A four-state model of the C2–C3 spin correlation in 3-fluoroaniline, bounded by hand

3-Fluoroaniline, C₆H₆FN, is the planar ring C(NH₂)–CH–C(F)–CH–CH–CH, numbered 1 to 6 in that order, with N7 on C1 and F8 on C3. The ring atoms lie on a circle in the yz plane, with z pointing from its centre to C1 and numbers increasing from +z towards +y, and outside bonds are radial (120° angles within substituents). It has C1–C2 = 1.41, C2–C3 = 1.39, C3–C4 = 1.39, C4–C5 = 1.40, C5–C6 = 1.39, C6–C1 = 1.41, C1–N7 = 1.38, C3–F8 = 1.34, N–H = 1.01 and C–H = 1.09 Å. Take the Coulomb Hamiltonian Ĥ of 10 π electrons (48 more are frozen) in 8 orbitals: π₁² π₂² π₃² π₄² π₅² of Hartree–Fock (RHF) in cc-pVDZ, and the 3 virtual π combinations closest to the STO-3G space. A is the C2–C3 spin correlation, the scalar product of the π spins on the two atoms. Atomic orbitals are the valence STO-3G functions, projected on the active orbitals and Löwdin-orthogonalized.

Keep only the RHF determinant Φ and the normalized parts π₄² → π₆² of ĤΦ, π₅ → π₆ of AΦ and π₄ π₅ → π₆ π₇ of ĤΦ. In that order, rounding defines a finite model. With rows separated by semicolons, the energy above Φ's, in 0.01 Eh, is
H = [0, 8, 0, 8; 8, 67, −1, 1; 0, −1, 35, 0; 8, 1, 0, 74],
and A = −0.16041 + 0.001B, with
B = [0, 85, 89, 27; 85, 127, −66, −53; 89, −66, 57, −68; 27, −53, −68, 83].
Enclose ⟨B⟩ in the lowest eigenvector ψ of H, whose eigenvalue is E₀. Bounds are rounded outwards.

The bounds on s² and 2sΔ, and the second proof's energy U, are rounded up before they are used. Widths and the percentage come from the printed numbers.

Without its first row and column, H has Gershgorin discs that start at 67 − 1 − 1 = 65, 35 − 1 = 34 and 74 − 1 = 73. By interlacing, its second eigenvalue is at least β = 34. The discs of B give −201 ≤ B ≤ 331. A trial vector with mean energy U and variance σ² is within an angle of ψ whose sine s obeys s² ≤ σ²/(σ² + (β − U)²). If B has mean b and variance Δ² in it, splitting ψ along and across it gives b − 2sΔ − s²(b + 201) ≤ ⟨B⟩ ≤ b + 2sΔ + s²(331 − b).

Φ itself has U = b = 0, σ² = 8² + 8² = 128 and Δ² = 85² + 89² + 27² = 15875. So s² ≤ 128/(128 + 34²) ≈ 0.0997, 2sΔ ≤ 79.6, and ⟨B⟩ lies in [−100, 113].

First-order perturbation theory gives (1, −8/67, 0/35, −8/74), and 20 times that rounds to v = (20, −2, 0, −2). Then v·v = 408, Hv = (−32, 24, 2, 10) and Bv = (−224, 1552, 2048, 480), so U = −708/408 ≈ −1.73529, σ² = 1704/408 − U² ≈ 1.1652, b = −8544/408 ≈ −20.941 and Δ² = 6883584/408 − b² ≈ 16430. So s² ≤ 1.1652/(1.1652 + 35.735²) ≈ 0.000912, 2sΔ ≤ 7.75, and ⟨B⟩ lies in [−29, −12].

Correcting each entry but the first by its residual over H_ii − U gives (20, −2 − 20.5/68.7, −2/36.7, −2 − 6.5/75.7), and 5 times that rounds to v = (100, −11, 0, −10). Then v·v = 10221, Hv = (−168, 53, 11, 49) and Bv = (−1205, 7633, 10306, 2453), so U = −17873/10221 ≈ −1.748655, σ² = 33555/10221 − U² ≈ 0.22515, b = −228993/10221 ≈ −22.404 and Δ² = 171945559/10221 − b² ≈ 16320. So s² ≤ 0.22515/(0.22515 + 35.749²) ≈ 0.000177, 2sΔ ≤ 3.40, and ⟨B⟩ lies in [−25.9, −18.9].

A second proof needs no gap. If H + λB − L is positive, its mean in ψ gives λ⟨B⟩ ≥ L − E₀ ≥ L − U, with U = −1.7486 from the last v. Each L is just under the lowest eigenvalue of H + λB, found numerically, at the best of 12 round λ of each sign. For λ = 0.002 and L = −1.8013 that matrix is [1.8013, 8.17, 0.178, 8.054; 8.17, 69.0553, −1.132, 0.894; 0.178, −1.132, 36.9153, −0.136; 8.054, 0.894, −0.136, 75.9673]. Eliminating from the last row up, exactly but shown rounded, leaves [0.94742, 8.07522, 0.19242; 8.07522, 69.04478, −1.1304; 0.19242, −1.1304, 36.91506], then [0.94642, 8.08111; 8.08111, 69.01016], and finally 0.94642 − 8.08111²/69.01016 ≈ 0.0001. All pivots are positive, so ⟨B⟩ ≥ (−1.8013 + 1.7486)/0.002 = −26.35.

For λ = −0.002 and L = −1.7056 that matrix is [1.7056, 7.83, −0.178, 7.946; 7.83, 68.4516, −0.868, 1.106; −0.178, −0.868, 36.5916, 0.136; 7.946, 1.106, 0.136, 75.5396]. Eliminating from the last row up, exactly but shown rounded, leaves [0.86976, 7.71366, −0.19231; 7.71366, 68.43541, −0.86999; −0.19231, −0.86999, 36.59136], then [0.86875, 7.70909; 7.70909, 68.41472], and finally 0.86875 − 7.70909²/68.41472 ≈ 8×10⁻⁵. All pivots are positive, so ⟨B⟩ ≤ (−1.7056 + 1.7486)/(−0.002) = −21.5.

The second proof's interval is 1.4 times narrower than the first proof's best. Together they put ⟨B⟩ in [−25.9, −21.5], and this model's ⟨A⟩ in [−0.18631, −0.18191]. Diagonalization (uncertified) gives E₀ = −1.7519, a second eigenvalue of 35.0 against β = 34, and ⟨B⟩ = −23.917, of whose size the width is 18%. With all ¹A′ states of these orbitals, ⟨A⟩ would be −0.2299; the bounds cover neither the truncation nor the rounding.